Weighted clusters for the spin-1 Heisenberg model on a modulated diamond lattice, J = (1, 0.5, 0.8, 0.2)

Spins 1 sit on an infinite diamond lattice with a periodic pattern of couplings. Its 3D cell has eight sites (A1 to A4, B1 to B4), and A4(−1,−1,0) is A4 shifted by (−1,−1,0) cells. Each cell's 16 bonds form four symmetry classes:
class 1, J₁ = 1: A1–A4(−1,−1,0), A2–A3 (making dimers)
class 2, J₂ = 0.5: A1–B1, A1–B3, A2–B2, A2–B4(0,0,1), A3–B1(0,1,0), A3–B3(0,1,1), A4–B2, A4–B4 (making chains)
class 3, J₃ = 0.8: A1–A4(0,−1,0), A2–A3(1,0,0) (making dimers)
class 4, J₄ = 0.2: B1–B2, B1–B2(−1,0,0), B3–B4, B3–B4(−1,0,0) (making chains)
H = Σ J Sᵢ·Sⱼ counts each bond once, with ħ = 1. Bound the ground-state energy per site, e.

Bounds are rounded outwards (lower ones down, upper ones up). Gaps and percentages come from the printed numbers.

Let c₁, c₂, c₃, c₄ be the means of ⟨S·S⟩ over each class. Then e = 0.25 c₁ + 0.5 c₂ + 0.2 c₃ + 0.1 c₄. Adding angular momenta shows c₁ + 2c₂ ≥ −4 on a three-arm star (A1, B1, B3, A4(−1,−1,0)), c₁ + c₂ + c₃ ≥ −4 on a three-arm star (A1, B1, A4(0,−1,0), A4(−1,−1,0)), 2c₂ + 2c₄ ≥ −5 on a four-arm star (B1, A1, B2, A3(0,−1,0), B2(−1,0,0)) and c₁ + 2c₂ + c₃ ≥ −5 on a four-arm star (A1, B1, B3, A4(0,−1,0), A4(−1,−1,0)). Multiplying by 0.05, 0.1, 0.05 and 0.1 and summing gives e ≥ −1.3500.

Any state bounds e from above. These repeat a unit along the given cell vectors, perhaps with commuting or disjoint gates on top, so that interval arithmetic can evaluate them on the infinite lattice.
optimized unit | repeated by | e ≤
eight unentangled spins | (1,0,0) (0,1,0) (0,0,1) | −1.05 + 10⁻⁶
eight spins with 16 commuting gates exp(−iθSᶻSᶻ), one a bond, in local axes | (1,0,0) (0,1,0) (0,0,1) | −1.1994
one 9-site and one 7-site cluster | (1,1,0) (1,0,−1) (1,−1,0) | −1.1564
one 9-site and one 7-site cluster joined by four 3-site and two 2-site gates | (1,1,0) (1,0,−1) (1,−1,0) | −1.2064

For Anderson's cluster bound, spread one cell's total couplings, 2 for c₁, 4 for c₂, 1.6 for c₃ and 0.8 for c₄, over the matching terms in a cluster, to make an operator W. Averaged over its symmetry copies, ⟨W⟩ = 8e in the ground state, so e ≥ λ/8 for its lowest eigenvalue λ. The weights can be tuned, and other terms added with weights that cancel over equivalent places, since neither changes that average. These are four of 28 clusters tried with tuned weights, each the best trade-off of bound and simplicity in its size range, except III, picked as a weaker contrast:
I, A1 with its four neighbours and two further sites: A1, A4(−1,−1,0), A4(0,−1,0), B1, B3, B2(−1,0,0), B4(−1,0,0)
II, a class-2 bond with its six neighbours: A1, B1, A3(0,−1,0), A4(−1,−1,0), A4(0,−1,0), B2(−1,0,0), B2, B3
III, a hexagon with two of its twelve neighbours: A1, B1, A3(0,−1,0), A2(0,−1,0), B2(0,−1,0), A4(0,−1,0), B2(−1,0,0), B1(1,−1,0)
IV, A1 with its four neighbours and five further sites: A1, A4(−1,−1,0), A4(0,−1,0), A1(−1,0,0), B1, B3, A3(0,−1,0), A3(0,−1,−1), B2(−1,0,0), B4(−1,0,0)

The table has certified lower bounds on e, with the number of free weights in brackets. The gap is from a row's best bound to the best trial state's energy, relative to that energy's magnitude, 1.2064.
cluster | sites | bonds by class | equal weights | tuned weights | added pair terms | added four-site terms | gap | seconds
I | 7 | 1+2+1+2 | −1.3255 | none free | −1.3255 (2) | none free | 9.9% | 0.1
II | 8 | 1+3+1+2 | −1.3475 | −1.3144 (3) | −1.3139 (18) | −1.3139 (30) | 8.9% | 1
III | 8 | 1+4+1+2 | −1.4619 | −1.4611 (1) | −1.4611 (2) | none free | 21% | 0.4
IV | 10 | 1+4+2+2 | −1.3824 | −1.3094 (2) | −1.3011 (12) | not run | 7.8% | 18
On IV, tuned weights close 41% of the gap from −1.3824 and added pair terms 4.7%. The 7 sites of I beat the 8 of III by 0.1356.

Number the sites of II from 1 to 8. Each row's terms share its weight evenly.
for | terms | equal weight | mean in a ground state of that W | tuned weight
c₁ | 1–4 | 2 | −1.401 | 2
c₂ | 1–2 | 4/3 | −1.012 | 2
c₂ | 1–8 | 4/3 | −1.196 | 1.7
c₂ | 2–3 | 4/3 | −1.584 | 0.3
c₃ | 1–5 | 1.6 | −1.282 | 1.6
c₄ | 2–6 | 0.4 | −1.089 | 0.4
c₄ | 2–7 | 0.4 | −1.089 | 0.4
Equal weights let c₂ be −1.584 on 2–3 but −1.012 on the equivalent 1–2. Tuning gives these two terms the weights 0.30 and 2.0, and both means become −1.229 in a mixture of the tuned W's lowest states. For total Sᶻ = 0, 1, 2, 3, 4, W's lowest levels are −10.5150, −10.4441, −10.2955, −10.0528, −9.6803, and no other sector goes below the least of them. With these rounded weights, interval Cholesky factorization proves W ≥ −10.5150, so e ≥ −1.3144.

The best lower bound is the table's entry for IV with added pair terms, whose certificate isn't printed. So −1.3011 ≤ e ≤ −1.2064, which is 0.1564 to 0.2511 below the unentangled state's −1.05. Quantum Monte Carlo on 1536 sites at temperature 1/20 gives an uncertified −1.2235 ± 0.0003, 82% of the way from the lower bound to the upper.
uncertified mean | optimum of cluster IV | best trial state | difference × coefficient in e
c₁ | −1.3427 | −1.2685 | 0.0186
c₂ | −1.1764 | −1.1307 | 0.0229
c₃ | −1.2213 | −1.1502 | 0.0142
c₄ | −1.3297 | −0.9395 | 0.0390
The last column adds up to 0.0947, which is cluster IV's gap.

Retuning cluster II, without added terms, at other values of J₄ gives these bounds, beside its uncertified means:
J₄ | e ≥ | c₁ | c₂ | c₃ | c₄
−0.4 | −1.3762 | −1.31 | −1.23 | −1.21 | 0.95
−0.2 | −1.2814 | −1.30 | −1.24 | −1.20 | 0.94
0 | −1.1894 | −1.28 | −1.27 | −1.17 | −0.37
0.4 | −1.4430 | −1.35 | −1.19 | −1.25 | −1.30
0.6 | −1.5745 | −1.38 | −1.15 | −1.27 | −1.33
1 | −1.8442 | −1.42 | −1.09 | −1.31 | −1.37
Used as a trial state at another J₄, the original ground state has energy e + (0.5 c₄)(J₄ − 0.2), which can't be below that row's bound. Since e ≤ −1.2064, J₄ = 1 gives c₄ ≥ (−1.8442 + 1.2064)/0.4 ≥ −1.595 and J₄ = 0 gives c₄ ≤ (−1.1894 + 1.2064)/(−0.1) ≤ −0.170.